Spin conditions in density-matrix bounds: the methylperoxy radical (CH₃OO) with O1–O2 at 2.2 Å, (7e, 6o)

The model geometry is Cs, with these bond lengths in Å: O1–O2 1.29; C–O2 1.43; C–H1 1.09; C–H2, C–H3 1.09. Angles: O1–O2–C 112°, H1–C–O2 106°, H2–C–O2 109°. Dihedrals: H2–C–O2–O1 −60°, H1–C–O2–O1 180°. From there O1–O2 is set to 2.2 Å, the pieces moving rigidly. H is the Coulomb Hamiltonian of 7 electrons in the 6 natural orbitals of a ²A″ CASSCF/cc-pVDZ solution, with 9 inner orbitals (8 a′, 1 a″) kept full. This finite model is defined by its integrals in double precision, and its lower bounds say nothing about the continuum.

Orbitals (Cs labels; main atomic weights):
1 (a″): O2 2p
2 (a′): σ(C–O2); O2 2p 61%, C 2p 30%
3 (a′): σ(O1–O2); O1 2p 51%, O2 2p 48%
4 (a″): O1 2p
5 (a′): σ*(O1–O2); O2 2p 49%, O1 2p 49%
6 (a′): σ*(C–O2); C 2p 45%, O2 2p 27%

The determinant Φ with occupations |222100⟩ and unpaired spins up lies at −189.0216 hartree. E is H's lowest doublet eigenvalue, in millihartree (mEh) from there, and −E will be called the correlation energy. How much does each way of imposing the spin tighten the lower bound, and can the bounds order the doublet and the quartet of this H?

Energy bounds are rounded outwards (lower ones down, upper ones up). The gaps and percentages that follow come from the printed numbers.

⟨H⟩ is linear in the one- and two-electron density matrices (the moments), so its minimum under conditions that every state obeys is a lower bound, here certified in interval arithmetic. The minimizing moments are called the optimum. With annihilators a, occupations n = a†a and their total N, ⟨B†B⟩ ≥ 0 for any linear combination B of monomials aa (D), a†a† (Q) or a†a (G). For aaa (T1) or a†aa (T2), the three-electron terms cancel in ⟨B†B + BB†⟩ ≥ 0. T2′ is ⟨B†B + CC†⟩ ≥ 0, where C is of type a†aa and B adds single annihilators to it.

Full CI (102 ²A″ functions) gives a state Ψ with the leading weights |222100⟩ 0.592, |220120⟩ 0.241, |221110⟩ 0.152, |202102⟩ 0.0069, |200122⟩ 0.0031, |211111⟩ 0.0022 and occupations 1.998, 1.974, 1.355, 1.001, 0.646, 0.027. With such a weight, Φ may lie well above the Hartree–Fock determinant, which would make relative gaps look smaller. Ψ proves E ≤ −218.968 and is numerically exact, so a lower bound's gap to that is its own slack. The lowest quartet (⁴A″, led by |221110⟩ 0.985, |201112⟩ 0.012) is at most −200.904 and the lowest sextet (⁶A′, led by |121111⟩ 0.993, |111112⟩ 0.0070) is at most 352.6.

With only ⟨X(N − 7)⟩ = 0, for X = 1 or a†a, every spin is admitted. ⟨X(S_z − 1/2)⟩ = 0 admits every S ≥ 1/2. ⟨S²⟩ = 3/4 can also be put on spin-averaged moments. One can also fix ⟨S²⟩ together with any S_z of the doublet. In the top component, S_z = 1/2, which is Ψ's and has 4 ↑ and 3 ↓ electrons, ⟨S₋S₊⟩ = 3/4 − 1/2×3/2 = 0, so ⟨XS₊⟩ = 0 as well.

Lower bounds on E, with gaps over the correlation energy:
imposed | moments | DQG | DQG+T1 | DQG+T1+T2′ | seconds | ⟨S²⟩ at DQG
no spin | 204 | −227.48 (3.9%) | −221.74 (1.3%) | −219.443 (0.22%) | 0.1/0.2/1.1 | 0.67
S², averaged | 204 | −227.46 (3.9%) | −221.63 (1.2%) | −219.442 (0.22%) | 0.1/0.3/1.1 | 0.75
S_z = 1/2 alone | 500 | −223.67 (2.1%) | −220.078 (0.51%) | −219.055 (0.040%) | 0.4/0.7/5.1 | 0.86
S², S_z = 1/2, S₊ | 500 | −223.24 (2.0%) | −219.966 (0.46%) | −219.032 (0.029%) | 0.5/0.9/5.3 | 0.75

The top component closes 50% of the averaged DQG gap. In a true doublet, the projection theorem gives that component's n↑, n↓ = n/2 ± 2/3 ⟨s·S⟩ for an orbital with occupation n and spin s. At the DQG optima (uncertified):
orbital | n↑, n↓ in Ψ | top component | averaged n | averaged ⟨s·S⟩ | implied n↑, n↓
1 | 1.000, 0.998 | 0.993, 0.986 | 1.927 | 0.074 | 1.013, 0.914
2 | 0.987, 0.987 | 0.985, 0.985 | 1.969 | 0.004 | 0.987, 0.982
3 | 0.728, 0.626 | 0.734, 0.637 | 1.435 | −0.034 | 0.695, 0.740
4 | 0.897, 0.104 | 0.899, 0.107 | 1.008 | 0.661 | 0.945, 0.063
5 | 0.375, 0.271 | 0.374, 0.269 | 0.631 | 0.045 | 0.346, 0.286
6 | 0.013, 0.014 | 0.015, 0.015 | 0.030 | −0.001 | 0.014, 0.016
No doublet has n₁↑ = 1.013.

With S_z = 1/2 alone, the DQG optimum breaks ⟨XS₊⟩ = 0 for X = a†₄↓a₄↑.
term of XS₊ | Ψ | that optimum
a†₁↑a†₄↓a₄↑a₁↓ | 0.000 | 0.002
a†₂↑a†₄↓a₄↑a₂↓ | 0.000 | −0.001
a†₃↑a†₄↓a₄↑a₃↓ | −0.051 | −0.036
n₄↓ − n₄↑n₄↓ | 0.103 | 0.125
a†₄↓a†₅↑a₅↓a₄↑ | −0.051 | −0.025
a†₄↓a†₆↑a₆↓a₄↑ | 0.000 | −0.001
sum | 0.001 (0 before rounding) | 0.064

Even in the top component, the DQG optimum violates T1, for example on orbitals 1 [O2 2p], 2 [σ(C–O2)] and 6 [σ*(C–O2)]. For B = a₆↑a₂↑a₁↓ (braces are anticommutators), {B†, B} = n₁↓n₂↑n₆↑ + (1−n₁↓)(1−n₂↑)(1−n₆↑) = 1 − n₁↓ − n₂↑ − n₆↑ + n₁↓n₂↑ + n₁↓n₆↑ + n₂↑n₆↑ has the mean 0.0004 in Ψ, but −0.0019 in that optimum. Alone, this inequality gives E ≥ −223.19, closing 1.2% of the gap.

There too, the DQG optimum violates T2, for example on orbitals 2 [σ(C–O2)], 3 [σ(O1–O2)], 5 [σ*(O1–O2)] and 6 [σ*(C–O2)]. Take B₁ = a†₅↑a₂↓a₂↑ and B₂ = a†₃↓a₆↓a₂↓.
rounded mean of | Ψ | DQG
{B₁†, B₁} = n₂↑n₂↓(1−n₅↑) + (1−n₂↑)(1−n₂↓)n₅↑ = n₅↑ + n₂↑n₂↓ − n₂↑n₅↑ − n₂↓n₅↑ | 0.6216 | 0.6261
{B₂†, B₂} = n₂↓(1−n₃↓)n₆↓ + (1−n₂↓)n₃↓(1−n₆↓) | 0.0013 | −0.0005
{B₁†, B₂} = −[n₂↓ + (1−n₂↓)]a†₂↑a†₃↓a₆↓a₅↑ = −a†₂↑a†₃↓a₆↓a₅↑ | −0.0227 | −0.0361
The last column's −0.0005 for B₂ is already impossible, and the cross term makes it worse. For B = B₁ + 11B₂, ⟨B†B + BB†⟩ = 0.6261 − 121×0.0005 − 22×0.0361 = −0.2286, against 0.2795 in Ψ. Alone, this 2×2 block gives E ≥ −223.16, closing 1.9% of the gap.

With averaged moments, the DQG optimum violates T1, for example on orbitals 3 [σ(O1–O2)], 4 [O1 2p] and 5 [σ*(O1–O2)]. Take B₁ = a₅↓a₅↑a₄↑ and B₂ = a₅↑a₄↓a₃↑.
rounded mean of | averaged Ψ | DQG
{B₁†, B₁} = n₄↑n₅↑n₅↓ + (1−n₄↑)(1−n₅↑)(1−n₅↓) = 1 − n₄↑ − n₅↑ − n₅↓ + n₄↑n₅↑ + n₄↑n₅↓ + n₅↑n₅↓ | 0.422 | 0.461
{B₂†, B₂} = n₃↑n₄↓n₅↑ + (1−n₃↑)(1−n₄↓)(1−n₅↑) | 0.103 | 0.057
{B₁†, B₂} = −[n₅↑ + (1−n₅↑)]a†₄↑a†₅↓a₄↓a₃↑ = −a†₄↑a†₅↓a₄↓a₃↑ | −0.203 | −0.184
In the last column the cross term's size exceeds the Cauchy–Schwarz limit √(0.461×0.057) = 0.162. For B = B₁ + 2B₂, ⟨B†B + BB†⟩ = 0.461 + 4×0.057 − 4×0.184 = −0.047, against 0.022 in the averaged Ψ.

The quartet is bounded with averaged moments and ⟨S²⟩ = 15/4. With the top component's bounds and the two trial energies, that encloses its height above the doublet.
conditions | quartet ≥ | at least | at most
DQG | −205.45 | −205.45 − (−218.968) = 13.518 | −200.904 − (−223.24) = 22.336
DQG+T1 | −201.586 | −201.586 − (−218.968) = 17.382 | −200.904 − (−219.966) = 19.062
DQG+T1+T2′ | −200.956 | −200.956 − (−218.968) = 18.012 | −200.904 − (−219.032) = 18.128
DQG proves that the doublet is the lower of the two in these orbitals, and the last rung pins the splitting to a width of 0.116, or 0.64% of the trial energies' difference.